Ground-state bootstrap of an anharmonic well in a magnetic field

A spinless particle of unit mass and charge moves in ℝ³, with ħ = 1, in a uniform field B = 1 along z. H = ½(p − A)² + V, with A = ½B(−y, x, 0) and
  V = 0.25(x² − 3)² + y² + x²y² + z² + 0.25x²z².
Bound the ground energy E₀ on both sides.

Bounds, including those on trial energies, are rounded outwards (lower ones down, upper ones up). Widths, growth factors and percentages come from the printed numbers, and keep two significant digits.

Expanded,
  H = 0.5p_x² + 0.5p_y² + 0.5p_z² − 0.5xp_y + 0.5yp_x + 0.25x⁴ + x²y² + 0.25x²z² − 1.375x² + 1.125y² + z² + 2.25.
Means are averaged over the symmetries z → −z; (x, y) → (−x, −y); y → −y with complex conjugation. The equations of motion are
  i[H, x] = p_x + 0.5y
  i[H, y] = p_y − 0.5x
  i[H, z] = p_z
  i[H, p_x] = 0.5p_y − x³ − 2xy² − 0.5xz² + 2.75x
  i[H, p_y] = −0.5p_x − 2x²y − 2.25y
  i[H, p_z] = −0.5x²z − 2z
and stationarity gives
  O = xy: ⟨xp_y⟩ + ⟨yp_x⟩ − 0.5⟨x²⟩ + 0.5⟨y²⟩ = 0
  O = xp_x: ⟨p_x²⟩ + 0.5⟨xp_y⟩ + 0.5⟨yp_x⟩ − ⟨x⁴⟩ − 2⟨x²y²⟩ − 0.5⟨x²z²⟩ + 2.75⟨x²⟩ = 0
  O = yp_y: ⟨p_y²⟩ − 0.5⟨xp_y⟩ − 0.5⟨yp_x⟩ − 2⟨x²y²⟩ − 2.25⟨y²⟩ = 0
  O = zp_z: ⟨p_z²⟩ − 0.5⟨x²z²⟩ − 2⟨z²⟩ = 0
No operator lowers the ground energy, so ⟨O†[H, O]⟩ ≥ 0:
  O = x − iy: −⟨xp_y⟩ + ⟨yp_x⟩ + 0.5⟨x²⟩ + 0.5⟨y²⟩ + 1 ≥ 0
  O = p_x + ip_y: −0.5⟨p_x²⟩ − 0.5⟨p_y²⟩ + ⟨x³p_y⟩ − 2⟨x²yp_x⟩ + 2⟨xy²p_y⟩ + 0.5⟨xz²p_y⟩ − 2.75⟨xp_y⟩ − 2.25⟨yp_x⟩ + 2.5⟨x²⟩ + ⟨y²⟩ + 0.25⟨z²⟩ − 0.25 ≥ 0
  O = p_x − ip_y: 0.5⟨p_x²⟩ + 0.5⟨p_y²⟩ − ⟨x³p_y⟩ + 2⟨x²yp_x⟩ − 2⟨xy²p_y⟩ − 0.5⟨xz²p_y⟩ + 2.75⟨xp_y⟩ + 2.25⟨yp_x⟩ + 2.5⟨x²⟩ + ⟨y²⟩ + 0.25⟨z²⟩ − 0.25 ≥ 0
  O = p_x − ix: −⟨p_x²⟩ + 0.5⟨xp_y⟩ − 0.5⟨yp_x⟩ − ⟨x⁴⟩ − 2⟨x²y²⟩ − 0.5⟨x²z²⟩ + 4.25⟨x²⟩ + ⟨y²⟩ + 0.25⟨z²⟩ − 0.875 ≥ 0
  O = p_z − iz: −⟨p_z²⟩ − 0.5⟨x²z²⟩ + 0.25⟨x²⟩ − 2⟨z²⟩ + 1.5 ≥ 0
Products of x and p are Weyl-ordered.

The lowest Landau level and V ≥ 0 give E₀ ≥ 0.5. With mixed moments, H equals 1.5 + x²y² + 0.25x²z² + Σ v†Gv, where the positive pivots of G's Gaussian elimination show that it is a sum of squares:
  v = (x², 1), G = [0.25, −0.7575; −0.7575, 2.36], pivots ≈ 0.25, 0.065
    v†Gv = 0.25x⁴ − 1.515x² + 2.36
  v = (p_y, ip_x, iy, x), G = [0.5, −0.27, −0.72, −0.25; −0.27, 0.5, 0.25, 0.19; −0.72, 0.25, 1.125, 0.34; −0.25, 0.19, 0.34, 0.14], pivots ≈ 0.50, 0.35, 0.034, 0.0064
    v†Gv = 0.5p_x² + 0.5p_y² − 0.5xp_y + 0.5yp_x + 0.14x² + 1.125y² − 0.91
  v = (ip_z, z), G = [0.5, 0.7; 0.7, 1], pivots ≈ 0.50, 0.020
    v†Gv = 0.5p_z² + z² − 0.7
So E₀ ≥ 1.5.

By themselves, squares O†O with O above weight 2 add nothing, since their leading terms can't cancel. They count in the rows that impose both ⟨O†O⟩ ≥ 0 and ⟨O†[H, O]⟩ ≥ 0. The weights are 1 for x, y and z and 2 for each momentum. The table has the least and greatest ⟨H⟩ that the constraints allow, for all O up to a weight, from exactly checked semidefinite duals. The width between them is relative to E₀ − min V ≈ 3.23.

constraints | free moments | lower | upper | width | seconds
squares only | 14 | 1.60 | none | — | 0.1
both, weight 2 | 13 | 1.60 | 3.79 | 0.68 | 0.2
both, weight 3 | 34 | 3.143 | 3.55 | 0.13 | 0.4
both, weight 4 | 71 | 3.2253 | 3.293 | 0.021 | 3
both, weight 5 | 139 | 3.226887 | 3.2300 | 9.6×10⁻⁴ | 26
both, weight 6 | 245 | 3.22691304 | 3.2269157 | 8.2×10⁻⁷ | 280

A trial state with 24 oscillator states a mode gives E₀ ≤ 3.22691327. With constraints left out at weight 4, each bound's distance from the opposite end of the best interval, [3.22691304, 3.22691327], grows by the factor in brackets:

restriction | lower | upper
momenta appear in no product | 3.01 (×130) | 3.66 (×6.6)
no product of two momenta | 3.211 (×9.9) | 3.327 (×1.5)
no O above weight 2 mixes variables | 3.09 (×85) | 3.47 (×3.7)
⟨O†[H, O]⟩ ≥ 0 only to weight 3, stationarity kept | 3.143 (×52) | 3.55 (×4.9)
⟨O†O⟩ only to weight 3 | 3.213 (×8.6) | 3.35 (×1.9)

With ⟨H⟩ at most the trial state's energy, the constraints bound other means, beside uncertified values.

mean of | certified at weight 4 | an optimum with squares only
L = xp_y − yp_x | [0.588, 0.630] | 1.12
x² + y² | [1.870, 1.928] | 3.32
x² − y² | [1.443, 1.504] | 2.72
(x² + y²)² | [5.37, 5.59] | not fixed

The trial states (x + iy)ᵐ exp(−(x² + y²)/4v − z²/1.28) have energies
  m = 0: 0.25/v + 2.960625 − 0.17v + 1.75v² ≤ 3.793 at v = 0.43
  m = 1: 0.5/v + 2.460625 − 0.34v + 5.25v² ≤ 4.405 at v = 0.37
At B = 0, weight 4 and a trial state put the ground energy in [3.1353, 3.1372], so the diamagnetic shift is in [0.08971, 0.09162]. Keeping the zero-field state adds B²⟨x² + y²⟩/8 ≈ 0.233, which is 150% above the shift's upper bound. In other fields, at weight 4:

B | E₀ | ⟨xp_y − yp_x⟩
0.5 | [3.158, 3.235] | [0.25, 0.40]
1.5 | [3.325, 3.385] | [0.92, 1.22]
2 | [3.448, 3.504] | [1.35, 1.71]